Quantum bond vibrations in a C₁₃H₇ skeleton with one four-membered ring, two five-membered rings and one six-membered ring

In a Su–Schrieffer–Heeger model without Coulomb terms, 13 π electrons in all, each of spin ½, move on 13 carbon atoms, bonded along 1–2–3–4–5–6–7–8–1, 3–7, 4–13–12–11–10–5, 6–9–10. The one-electron matrix h has −t on each of the 16 bonds, and each t is the coordinate of its own untruncated oscillator, with the potential (t − 1)²/κ and the quantum ω. In units of an unstrained bond's hopping, κ = 0.5 and ω = 0.2. Enclose the ground energy E, counted from the free oscillators' zero-point energy.

Bounds are rounded outwards (lower ones down, upper ones up), and both terms of a bond's energy are rounded so as to lower it. The tables' gaps come from the printed numbers.

At t = 1, det(x + h) = x¹³ − 16x¹¹ + 93x⁹ − 4x⁸ − 246x⁷ + 28x⁶ + 299x⁵ − 62x⁴ − 140x³ + 44x² + 8x − 2. The occupied Hückel levels are −2.628, −1.966, −1.601, −1.231, −0.820, −0.461, −0.176, the last singly, which before rounding give −17.588. A Lewis structure that doubles 1–8, 3–7, 4–13, 5–10, 6–9, 11–12, at t = 1.5, gives E ≤ −6·2.5 = −15.

At any geometry the electrons' energy is at least −tr|X|, with X = h − μ, and tr|X| ≤ tr(A + XA⁻¹X)/2 for every matrix A > 0. That is quadratic in the t's, so H lies above a set of softened harmonic oscillators. For μ = 0 and a diagonal A, each atom adds −A/2. A bond gains −ct², with c the mean of 1/A on its two atoms, and its ground energy is −c/(1 − κc) + (ω/2)(√(1 − κc) − 1).
A = 2.1, as in McClelland's bound, gives E ≥ −13·1.05 − 16(0.625 + 0.0128) = −23.8548. Better, take A = 1.9 on the seven atoms with two bonds and 2.3 on the six atoms with three bonds:
four bonds of type 2–2: c = 10/19, 1 − κc = 14/19, energy −0.7143 − 0.0142
six bonds of type 2–3: c = 210/437, 1 − κc = 332/437, energy −0.6326 − 0.0129
six bonds of type 3–3: c = 10/23, 1 − κc = 18/23, energy −0.5556 − 0.0116
So E ≥ −(7·1.9 + 6·2.3)/2 − 4·0.7285 − 6·0.6455 − 6·0.5672 = −23.7402.

From above, relaxing the bonds to t = 1 + κp, with p the bond order, moves the levels to −3.30, −2.53, −2.05, −1.59, −1.06, −0.67, −0.27, at an elastic cost of 2.556. From the unrounded levels, that determinant gives E ≤ −20.119, and mixing in states with one phonon and one electron–hole pair gives E ≤ −20.209 (30 ms). The tables give upper minus lower bound relative to the upper bound's gain over Hückel, here 2.621. The choice A = |X|, with μ at the Fermi level, makes the inequality exact at one geometry, but here μ lies on the half-filled level, so |X| is singular. The first two rows are worked above, and the last bound is a separate certificate with a full matrix A.
A | E ≥ | gap
a number | −23.8548 | 139%
by number of bonds | −23.7402 | 135%
optimized (20 ms) | −20.720 | 19%

The optimized A leaves frequencies of 0.45, 0.58, 0.63, 0.65, 0.68, 0.69, 0.72, 0.73, 0.75, 0.77, 0.79, 0.81, 0.84, 0.86, 0.87, 0.89 times ω. Against the determinant it loses 0.601, 29% of that in the potential's minimum and 71% in zero-point energy, while the phonon admixture gains 0.090. Uncertified:
bonds | relaxed t | mean t in the lower bound
1–2 | 1.27 | 1.29
1–8 | 1.37 | 1.34
2–3 | 1.34 | 1.32
3–4 | 1.17 | 1.19
3–7 | 1.25 | 1.24
4–5 | 1.33 | 1.32
4–13 | 1.28 | 1.27
5–6 | 1.11 | 1.12
5–10 | 1.26 | 1.25
6–7 | 1.28 | 1.26
6–9 | 1.32 | 1.32
7–8 | 1.24 | 1.26
9–10 | 1.19 | 1.19
10–11 | 1.31 | 1.31
11–12 | 1.32 | 1.31
12–13 | 1.34 | 1.34

one change | range of relaxed t | E ≥, optimized A | E ≤ | gap
ω = 0.03 | as above | −20.310 | −20.135 | 6.9%
ω = 0.3 | as above | −20.924 | −20.247 | 25%
ω = 0.5 | as above | −21.297 | −20.312 | 36%
ω = 1 | as above | −22.117 | −20.439 | 59%
κ = 0.1 | 1.03 to 1.07 | −18.279 | −18.113 | 32%
κ = 0.2 | 1.05 to 1.14 | −18.904 | −18.637 | 25%
κ = 0.3 | 1.08 to 1.22 | −19.515 | −19.161 | 23%
κ = 1.2 | 1.16 to 1.96 | −24.880 | −23.907 | 15%
κ = 1.5 | 1.17 to 2.23 | −26.670 | −25.510 | 15%